Torsional levels of 5-hydroxyoxazole

Let φ be the O–C–O–H dihedral angle of 5-hydroxyoxazole (SMILES Oc1cnco1). In cm⁻¹, on 2π-periodic functions,

H = −F d²/dφ² + V, F = 21.5, V = 171 − 102 cos φ − 141 cos 2φ + 66 cos 3φ + 5 cos 4φ + 3 cos 5φ.

V was fitted to MP2/def2-TZVP energies along a relaxed scan (rms error 1 cm⁻¹), and F to the inverse reduced moment of inertia; the rounded numbers define H. Let E₀ < E₁ < … be the levels whose states are even in φ. Bound the ground level E₀ and the spacings above it, and find what they prove about the shape of 5-hydroxyoxazole. All claims are about this model, not about experiment.

Bounds, including derived ones, the tabulated min U and any figure marked "at least", are rounded outwards (lower ones down, upper ones up). Percentages come from the printed numbers.

Between 0° and 180°, V peaks at 0° (2.0) and 110° (369.0). The well at 17° has V = 0.23 and V″ = 153.42, so its harmonic quantum is √(2·21.5·153.42) = 81.22 and its harmonic ground level 40.84. The well at 180° has V = 68.00 and V″ = 1051.0, so its harmonic quantum is √(2·21.5·1051.0) = 212.59 and its harmonic ground level 174.30.

For any S(φ), Barta's inequality with exp S gives E₀ ≥ min U, where U = V − 21.5(S″ + S′²). A cosine series S makes U a polynomial in cos φ, whose minimum is checked by Sturm's theorem.

S = 1.7 cos φ gives U ≈ 139.9 − 65.4 cos φ − 109.9 cos 2φ + 66.0 cos 3φ + 5.0 cos 4φ + 3.0 cos 5φ, with the minima 23.2 at 30° and 31.4 at 180°.

S = 1.8 cos φ − 0.06 cos 2φ gives a U with the minima 24.2 at 28° and 24.1 at 180°.

S = 2.677 cos φ + 0.1406 cos 2φ − 0.1714 cos 3φ gives a U with the minima 38.136 at 19°, 38.150 at 57° and 56 at 180°.

cosines in S | best min U found | distance to the upper bound 38.561664, relative to the zero-point energy 38.3 | time
1 | 23.1 | 40% | 70 ms
2 | 24.1 | 38% | 80 ms
3 | 38.13 | 1.1% | 200 ms
4 | 38.18 | 1.0% | 200 ms
6 | 38.542 | 0.051% | 300 ms
8 | 38.5600 | 0.0043% | 500 ms
12 | 38.561642 | 5.7×10⁻⁵% | 1.8 s

Excited levels need another argument. Keep cos mφ for m ≤ M. Within the omitted waves H ≥ 21.5m², and only the first 5 of them couple back, so a finite matrix bounds every level from below. That floor passes E₁ only from m ≈ √(163.1/21.5) = 2.8. The upper ends are Ritz values, and the results after this table use M = 12.

M | E₀ | E₁ | time
4 | [38.54, 38.67] | [162.3, 164.4] | 5 ms
6 | [38.5610, 38.5658] | [163.042, 163.087] | 8 ms
8 | [38.561663, 38.561670] | [163.05011, 163.05067] | 8 ms
10 | [38.561663, 38.561664] | [163.050170, 163.050175] | 8 ms
12 | [38.561663, 38.561664] | [163.050170, 163.050171] | 10 ms

In this table Barta's bound with 4 cosines is passed at M = 4. The lowest harmonic level, 40.84, is too high by at least 2.2.

With E₁ in [163.050170, 163.050171], the spacing E₁ − E₀ is 124.48 to 124.49. The same truncation works in the other sector, where the bounds are subtracted before rounding. Among sin mφ, the lowest level is 95.440 to 95.441 above E₀. E₀ provably lies above the hump at 0°.

Which levels belong to the well at 180°? A Ritz vector's residual, over the certified distance to the neighbouring levels, bounds the error in any probability (Davis–Kahan), here by 0.0002. The weights from 110° to 180°, with its symmetric images, are:

level | energy | weight
E₀ | [38.561663, 38.561664] | ≤ 0.001
E₁ | [163.050170, 163.050171] | [0.996, 0.997]

So E₁ is the first of these levels to lie mostly in that range, and it is below the well's rim, 369.0. That conformer of 5-hydroxyoxazole is 124.48 to 124.49 cm⁻¹ above the ground level. Against the well at 17°, the minima alone would say 67.77, and the harmonic levels 133.46.

Gaps and ratios use the printed bounds unless stated. Intermediate decimals and uncertified values are each rounded from full precision, but the harmonic levels and the differences between wells use the printed ones.